Diamagnetism and the Landau bound combined

(a) A particle in the plane has H = Π² + V, where Π = p − A and ħ = 2m = 1. The field curl A is B = 3r² + 2, and V = 3r. Enclose its lowest energy E₀ over all angular momenta.
(b) As in (a), with V = 4r.

Bounds are rounded outwards (lower ones down, upper ones up). Gaps and percentages come from the rounded numbers as printed.

(a) As [Π₁, Π₂] = iB, Π² − B is a square. By the diamagnetic inequality also Π² ≥ div W − W² for any radial field W, with div W = W′ + W/r. Mixing them in shares θ and 1 − θ gives H ≥ U = V + θB + (1 − θ)(div W − W²).

θ = 1 has U = 3r² + 3r + 2, and so E₀ ≥ 2.

θ = 0 with W = 1 has
  U = 3r + (1/r − 1) = 3r − 1 + 1/r
  r(U − 17/7) = 3r² − 24r/7 + 1 = 3(r − 4/7)² + 1/49 ≥ 0
so E₀ ≥ 17/7 > 2.42.

θ = 2/3 with W = 7r/3 + 2/3 has
  U = 3r + (2/3)(3r² + 2) + (1/3)(−49r²/9 − 28r/9 + 38/9 + 2/(3r)) = 5r²/27 + 53r/27 + 74/27 + 2/(9r)
  r(U − 4) = 5r³/27 + 53r²/27 − 34r/27 + 2/9 = (289/162)(r − 6/17)² + 5r³/27 + 29r²/162 ≥ 0
so E₀ ≥ 4.

Upper bound. Take A azimuthal, of size 3r³/4 + r. Radial states see the potential 9r⁶/16 + 3r⁴/2 + r² + 3r. The state ψ = e^(−a²r²/2) has ⟨rⁿ⁺²⟩/⟨rⁿ⟩ = (n + 2)/(2a²) and ⟨r⟩ = √π/(2a), and kinetic energy a². So ⟨H⟩ = a² + 27/(8a⁶) + 3/a⁴ + 1/a² + 3√π/(2a), which has a minimum near a = 1.62, and a = 5/3 gives E₀ ≤ 25/9 + 19683/125000 + 243/625 + 9/25 + 9√π/10 < 5.28.

So 4.00 ≤ E₀ ≤ 5.28, a gap of 36% of ⟨Π²⟩ (3.58). Numerically (uncertified) E₀ ≈ 5.247. On the same scale the lower bounds 2.00, 2.42 and 4.00 miss it by 91%, 79% and 35%, and the upper by 0.92%.

(b) θ = 1 has U = 3r² + 4r + 2, and so E₀ ≥ 2.

θ = 0 with W = 1 has
  U = 4r + (1/r − 1) = 4r − 1 + 1/r
  r(U − 3) = 4r² − 4r + 1 = 4(r − 1/2)² ≥ 0
so E₀ ≥ 3.

θ = 1/2 with W = 5r/3 + 2/3 has
  U = 4r + (1/2)(3r² + 2) + (1/2)(−25r²/9 − 20r/9 + 26/9 + 2/(3r)) = r²/9 + 26r/9 + 22/9 + 1/(3r)
  r(U − 22/5) = r³/9 + 26r²/9 − 88r/45 + 1/3 = (r − 1/3)²(r/9 + 80/27) + r/135 + 1/243 ≥ 0
so E₀ ≥ 22/5 = 4.4.

Upper bound. Take A azimuthal, of size 3r³/4 + r. Radial states see the potential 9r⁶/16 + 3r⁴/2 + r² + 4r. The state ψ = e^(−a²r²/2) has ⟨rⁿ⁺²⟩/⟨rⁿ⟩ = (n + 2)/(2a²) and ⟨r⟩ = √π/(2a), and kinetic energy a². So ⟨H⟩ = a² + 27/(8a⁶) + 3/a⁴ + 1/a² + 2√π/a, which has a minimum near a = 1.65, and a = 5/3 gives E₀ ≤ 25/9 + 19683/125000 + 243/625 + 9/25 + 6√π/5 < 5.811.

So 4.400 ≤ E₀ ≤ 5.811, a gap of 39% of ⟨Π²⟩ (3.63). Numerically (uncertified) E₀ ≈ 5.7959. On the same scale the lower bounds 2.000, 3.000 and 4.400 miss it by 105%, 77% and 38%, and the upper by 0.42%.